Pairing of 21 active electrons in shells of a spherical metal cluster: quasi-spin bounds

Above four frozen levels, the model keeps three levels (1f, 2p, 1g) at ε = 0, 1.1, 1.8 (in model units), with room for 7, 3, 9 time-reversed pairs. Of the 21 electrons, one in 1f stays unpaired (seniority 1), and its fixed energy 0 is left out. With p_j pairs in level j, and S₊ = Σ S_j₊ creating a pair in any state,
H = 2.2 p₂ + 3.6 p₃ − G S₊S₋, G = 0.05.
Bound the lowest energy E in this sector.

Bounds are rounded outwards (lower ones down, upper ones up), and the terms that go into them to the safe side. Gaps come from the printed numbers, unless stated otherwise.

Blocking leaves Ω = 6, 3, 9 places for 10 pairs. The levels are quasi-spins 3, 3/2, 9/2, with S_j₊S_j₋ = p_j(Ω_j − p_j + 1). The Fermi sea p = (6, 3, 1) gives E ≤ 10.2 − 0.05·(6·1 + 3·1 + 1·9) = 9.3. The total quasi-spin is ≤ 9, so its Casimir gives S₊S₋ ≤ 10·9 = 90 and E ≥ 10.2 − 0.05·90 = 5.7. The state φ that attains 90 fills each level to 5/9, and has energy (5/9)·39 − 4.5 ≤ 17.1667.

Barta. No off-diagonal element of H is positive, so E is at least the least local energy Hψ/ψ of any ψ > 0. With the amplitude Π x_j^p_j on each placement of the 10 pairs, Hψ/ψ = Σ 2ε_j p_j − G[10 + (Σ p_j/x_j)(Σ (Ω_j − p_j) x_j)]. For x = 1, 0.7853, 0.1452, the five lowest of the 27 fillings p and the highest are
(6, 3, 1): 10.2 − 0.05·(10 + 16.70725·1.1616) ≥ 8.7296
(6, 0, 4): 14.4 − 0.05·(10 + 33.54821·3.0819) ≥ 8.7303
(1, 0, 9): 32.4 − 0.05·(10 + 62.98348·7.3559) ≥ 8.7349
(6, 2, 2): 11.6 − 0.05·(10 + 22.32091·1.8017) ≥ 9.0892
(6, 1, 3): 13 − 0.05·(10 + 27.93456·2.4418) ≥ 9.0894
(1, 3, 6): 28.2 − 0.05·(10 + 46.14252·5.4356) ≥ 15.1593
So E ≥ 8.7296.

Two-level pieces. Write H as a sum of two pieces, each with one step of the spectrum and a share of G, so that E is at least the sum of their minima. With q pairs above level k, a piece is tridiagonal in q, for two quasi-spins that Perron–Frobenius makes maximal.
k | piece | quasi-spins | q | lowest ≥
1 | 2.2 q − 0.0035 S₊S₋ | 3, 6 | 4 to 10 | 8.65164
2 | 1.4 q − 0.0465 S₊S₋ | 9/2, 9/2 | 1 to 9 | 0.14562
Piece 1 has diagonal (8.653, 10.825, 13.011, 15.211, 17.425, 19.653, 21.895) and off-diagonal −0.0035·(√240, √420, √504, √480, √360, √180). Shifted by −8.65164, its pivots are 0.00136, 0.0116, 3.92, 6.56, 8.77, 11.0, 13 > 0.
Summing both, E ≥ 8.7972.

Pair vibrations (RPA). Close the lowest two levels, with nine pairs and energy 6.6. Let b = S_j₋/√Ω_j above and S_j₊/√Ω_j below. Then b†b is at most the number of excitations and [b, b†] ≤ 1, so Bogoliubov's sum of squares for true bosons, if stable, still bounds H from below. The modes solve
6/z + 3/(z − 2.2) + 9/(3.6 − z) = 1/0.05.
At z = 2.95769 the left side is at most 2.02862 + 3.95941 + 14.01193 < 1/0.05, so this chemical potential is stable, and the roots below that are ≤ 0.31828 and 2.52404. Their shifts from the closed levels give the zero-point energy, and the extra pair counts at the chemical potential, so E ≥ 6.6 + 2.95769 − (0.31828 − 0) − (2.52404 − 2.2) ≥ 8.9153.

Cauchy–Schwarz. Here the hole ordering S₊S₋ = S₋S₊ + 2 does better. With weights w = 0.0916, 0.1396, 0.7688 of sum 1, S₋S₊ ≤ Σ S_j₋S_j₊/w_j, so H ≥ Σ f_j(p_j) − 0.1 with convex f_j:
f₁ = −(0.05/0.0916)(p + 1)(6 − p), increments −2.1834, −1.0917, 0, 1.0917, 2.1834, 3.2751
f₂ = 2.2 p − (0.05/0.1396)(p + 1)(3 − p), increments 1.8418, 2.5582, 3.2745
f₃ = 3.6 p − (0.05/0.7688)(p + 1)(9 − p), increments 3.1447, 3.2748, 3.4049, 3.5350, …, 4.1853
The 10 smallest increments end at 3.2748 (next: 3.2751) and give p = (5, 3, 2), so E ≥ −3.27511 + 6.6 + 5.83423 − 0.1 ≥ 9.0591.

The projected BCS state (S₁₊ + 0.35 S₂₊ + 0.04 S₃₊)¹⁰|blocked⟩/10! has a squared norm of about 3.19×10⁻⁵, the t¹⁰ coefficient of (1 + t)⁶ (1 + 0.1225 t)³ (1 + 0.0016 t)⁹. It has ⟨p⟩ ≈ 5.96, 2.86, 1.18 and, from unrounded values, Σ 2ε_j⟨p_j⟩ ≤ 10.525565 and ⟨S₊S₋⟩ ≥ 28.964492, so E ≤ 10.525565 − 0.05·28.964492 ≤ 9.07735. Barta's least and greatest local energies Hψ/ψ for a converged ψ > 0 (27 components, 10 ms) give 9.07475 ≤ E ≤ 9.07476, with ⟨p⟩ ≈ 5.96, 2.86, 1.18. That upper bound is a gain of 0.22524 on the sea, of which this projected state misses 1.1%.

The column G = 0.05 gives the gap from each lower bound above to 9.07476, as a share of that gain. The other two use their own gains, and retuned, unrounded bounds.
method | G = 0.0125 | G = 0.05 | G = 0.2 | time
Casimir | 8585% | 1498% | 135% | <1 ms
Barta | 251% | 153% | 16% | 30 ms
two-level pieces | 78% | 123% | 8.4% | 10 ms
bosons | 16% | 71% | 81% | 20 ms
Cauchy–Schwarz | 0.14% | 7.0% | 35% | 40 ms